Building the Kantorovich potential of four electrons on 10 sites of a square lattice

A finite lattice model has four electrons, at most two per site. The sites are A (1,0), B (2,0), C (1,1), D (2,1), E (0,2), F (1,2), G (2,2), H (0,3), J (1,3), K (2,3):

    A B
    C D
  E F G
  H J K

The Coulomb pair energy 36/r is rounded to w = 36, 25, 18, 16, 13, 12, 11, 10 at squared distances r² = 1, 2, 4, 5, 8, 9, 10, 13. A pair on one site has w = 70. The mean occupations are ρ = A 0.5, B 0.6, C 0.1, D 0.4, E 0.5, F 0.3, G 0.1, H 0.4, J 0.6, K 0.5. A plan is a mixture of configurations (lists of occupied sites) with these means, and V is the least mean repulsion of any plan. No quantum state with these occupations has less.

The pair energies are
   A  B  C  D  E  F  G  H  J  K
A 70 36 36 25 16 18 16 11 12 11
B    70 25 36 13 16 18 10 11 12
C       70 36 25 36 25 16 18 16
D          70 16 25 36 13 16 18
E             70 36 18 36 25 16
F                70 36 25 36 25
G                   70 16 25 36
H                      70 36 18
J                         70 36
K                            70

Given any potential u on the sites, call a configuration's repulsion minus its sum of u its net energy. If c is the lowest of the 615 net energies, averaging gives V ≥ c + Σ u_i ρ_i. Start from the Hartree potential Σ_j w_ij ρ_j, rounded: u = A 102, B 107, C 105, D 109, E 110, F 119, G 102, H 104, J 121, K 104. The lowest is ADEJ, with c = 110 − 102 − 109 − 110 − 121 = −332, so V ≥ −332 + 436.4 = 104.4.

If every lowest configuration has at most k electrons in a set S, but ρ(S) > k, raising u on S by δ gains δ(ρ(S) − k), until a fuller configuration ties. Each step scans many sets for an S with a large gain. It lists the configurations that are lowest, then one that ties with them soonest and its present net energy.
1. S = ABCH has ρ = 1.6 but gets 1 from ADEJ. BFHK has 2 there, at 106 − 107 − 119 − 104 − 104 = −328, so δ = 4. Now u = (106, 111, 109, 109, 110, 119, 102, 108, 121, 104), c = −336, V ≥ 106.8.
2. S = ABCDFGJK has ρ = 3.1 but gets 3 from ADEJ, BFHK. ABFJ has 4 there, at 129 − 106 − 111 − 119 − 121 = −328, so δ = 8. Now u = (114, 119, 117, 117, 110, 127, 110, 108, 129, 112), c = −360, V ≥ 107.6.
3. S = AGK has ρ = 1.1 but gets 1 from ABFJ, ADEJ, BFHK. ABJK has 2 there, at 118 − 114 − 119 − 129 − 112 = −356, so δ = 4. Now u = (118, 119, 117, 117, 110, 127, 114, 108, 129, 116), c = −364, V ≥ 108.
4. S = BCEG has ρ = 1.3 but gets 1 from ABFJ, ABJK, ADEJ, BFHK. ABEJ has 2 there, at 113 − 118 − 119 − 110 − 129 = −363, so δ = 1. Now u = (118, 120, 118, 117, 111, 127, 115, 108, 129, 116), c = −365, V ≥ 108.3.

The lowest configurations can now be mixed into ρ, and such a plan attains the bound:
probability | configuration | repulsion | sum of u
0.4 | ADEJ | 25 + 16 + 12 + 16 + 16 + 25 = 110 | 475
0.3 | BFHK | 16 + 10 + 12 + 25 + 25 + 18 = 106 | 471
0.1 | ABJK | 36 + 12 + 11 + 11 + 12 + 36 = 118 | 483
0.1 | BCHK | 25 + 10 + 12 + 16 + 16 + 18 = 97 | 462
0.1 | BEGJ | 13 + 18 + 11 + 18 + 25 + 25 = 110 | 475
Hence V = 0.4·110 + 0.3·106 + 0.1·118 + 0.1·97 + 0.1·110 = 108.3, which is 109.8 below the mean field, ½Σ_ij w_ij ρ_i ρ_j = 218.1. Relative to that 109.8, the gap was 3.6% initially, 1.4% after step 1, 0.64% after step 2 and 0.27% after step 3.

A state with this density exceeds V by its mean net energy above c. The next configurations are ABGJ (1 above), ABHK (1 above), ABFK (2 above), ADHK (2 above), BEJK (2 above) and ADJK (3 above). So any state with this density, quantum or classical, whose repulsion is at most 108.4 has at least 90% of its probability on the eight lowest ones.